Spectral gap of a quantum graph with 14 vertices and 17 wires

The wires are BJ, EK, FH, HI, HK of length 1; DF, DG, FL, GM, JN of length 2; AB, AC, AK, BD, BE, EG, HJ of length 4. The Hamiltonian is −d²/dx², with ψ continuous and outgoing slopes that add up to zero at each vertex, so λ₁ = 0. Bound the gap λ₂. Does an extra wire raise it or lower it?

Bounds are rounded outwards (lower ones down, upper ones up). Percentages and ratios come from the printed bounds.

Cutting AC, FL, GM, HI or JN disconnects the graph, so rearrangement compares it only with an interval of the same length 43 (Nicaise): λ₂ ≥ π²/1849 ≥ 0.00533.

From above, take ψ linear on each wire, with A = 6, B = 0, C = 10, D = −3, E = −1, F = −2, G = −4, H = −1, I = −1, J = 0, K = 0, L = −3, M = −4, N = 0.

wire | ℓ | ∫ψ′² | ∫ψ | ∫ψ²
AB | 4 | 9 | 12 | 48
AC | 4 | 4 | 32 | 784/3
AK | 4 | 9 | 12 | 48
BD | 4 | 9/4 | −6 | 12
BE | 4 | 1/4 | −2 | 4/3
BJ | 1 | 0 | 0 | 0
DF | 2 | 1/2 | −5 | 38/3
DG | 2 | 1/2 | −7 | 74/3
EG | 4 | 9/4 | −10 | 28
EK | 1 | 1 | −1/2 | 1/3
FH | 1 | 1 | −3/2 | 7/3
FL | 2 | 1/2 | −5 | 38/3
GM | 2 | 0 | −8 | 32
HI | 1 | 0 | −1 | 1
HJ | 4 | 1/4 | −2 | 4/3
HK | 1 | 1 | −1/2 | 1/3
JN | 2 | 0 | 0 | 0
all | 43 | 63/2 | 15/2 | 486

With its mean removed, λ₂ ≤ (63/2)/(486 − (15/2)²/43) = 602/9263 ≤ 0.06499.

On all such functions, ∫ψ′² − 0.063∫ψ² has the diagonal (0.498, 1.477, 0.166, 1.082, 1.311, 1.895, 1.082, 3.103, 0.979, 1.603, 2.124, 0.458, 0.458, 0.458) and the off-diagonals −1.0105 for ℓ = 1, −0.521 for ℓ = 2 and −0.292 for ℓ = 4. Of its pivots 0.498, 1.31, −0.028, 1.07, 1.30, 1.64, 0.720, 2.45, 0.562, 1.38, 1.88, 0.182, 0.013, 0.219, one is negative, so these functions' gap exceeds 0.063. The rest of a general ψ vanishes at the vertices, adds its energy without a cross term, and costs at least π²/16. By Cauchy–Schwarz, 1/λ₂ ≤ 1/0.063 + 16/π², so λ₂ ≥ 0.05716. Dividing the wires into equal elements, the same two arguments give:

length | nodes | lower | upper | width/upper | time
1 | 40 | 0.05939 | 0.05975 | 0.60% | 2 ms
1/2 | 83 | 0.059438 | 0.059529 | 0.15% | 5 ms
1/4 | 169 | 0.059450 | 0.059474 | 0.040% | 20 ms
1/8 | 341 | 0.0594538 | 0.0594595 | 0.0096% | 80 ms

On a wire of length ℓ, a solution of energy k² is fixed by its end values, which allows an exact count. The number of levels below k² is Σ⌊kℓ/π⌋ plus the number of negative Gaussian pivots of the vertex matrix with diagonal Σ cot kℓ and off-diagonals −1/sin kℓ.

Here every kℓ is below π, so only the pivots count.

k | pivots, A to N | count
0.24383 | 2.03, 5.33, −0.137, 4.37, 5.29, 6.75, 2.95, 10.1, 2.31, 5.27, 7.16, 0.735, 0.014, 0.014 | 1
0.24384 | 2.03, 5.33, −0.137, 4.37, 5.29, 6.75, 2.95, 10.1, 2.31, 5.27, 7.16, 0.735, 0.013, −0.025 | 2

The count alone gives 0.0594530 ≤ λ₂ ≤ 0.0594580, and its lower bound is 11 times the first one. The elements' best lower bound is sharper, so in all 0.0594538 ≤ λ₂ ≤ 0.0594580.

An extra wire adds both a connection and some length. The same count is repeated for four of the 91 pairs of vertices, starting where the trial ψ differs most.

added | ℓ | trial ψ at its vertices | new λ₂ ≥ | new λ₂ ≤ | change of midpoint
CG | 1 | 10, −4 | 0.10728 | 0.10729 | +80%
CG | 3 | 10, −4 | 0.092200 | 0.092201 | +55%
CG | 8 | 10, −4 | 0.055665 | 0.055666 | −6.4%
BM | 1 | 0, −4 | 0.063546 | 0.063547 | +6.9%
BM | 3 | 0, −4 | 0.062017 | 0.062018 | +4.3%
BM | 8 | 0, −4 | 0.055855 | 0.055856 | −6.1%
FG | 1 | −2, −4 | 0.059480 | 0.059481 | +0.04%
FG | 3 | −2, −4 | 0.057079 | 0.057080 | −4.0%
FG | 8 | −2, −4 | 0.049969 | 0.049970 | −16%
IN | 1 | −1, 0 | 0.059526 | 0.059527 | +0.12%
IN | 3 | −1, 0 | 0.059107 | 0.059108 | −0.59%
IN | 8 | −1, 0 | 0.055907 | 0.055908 | −6.0%

Among these, the largest rise is 80%, for CG of length 1, and the largest fall is 16%, for FG of length 8.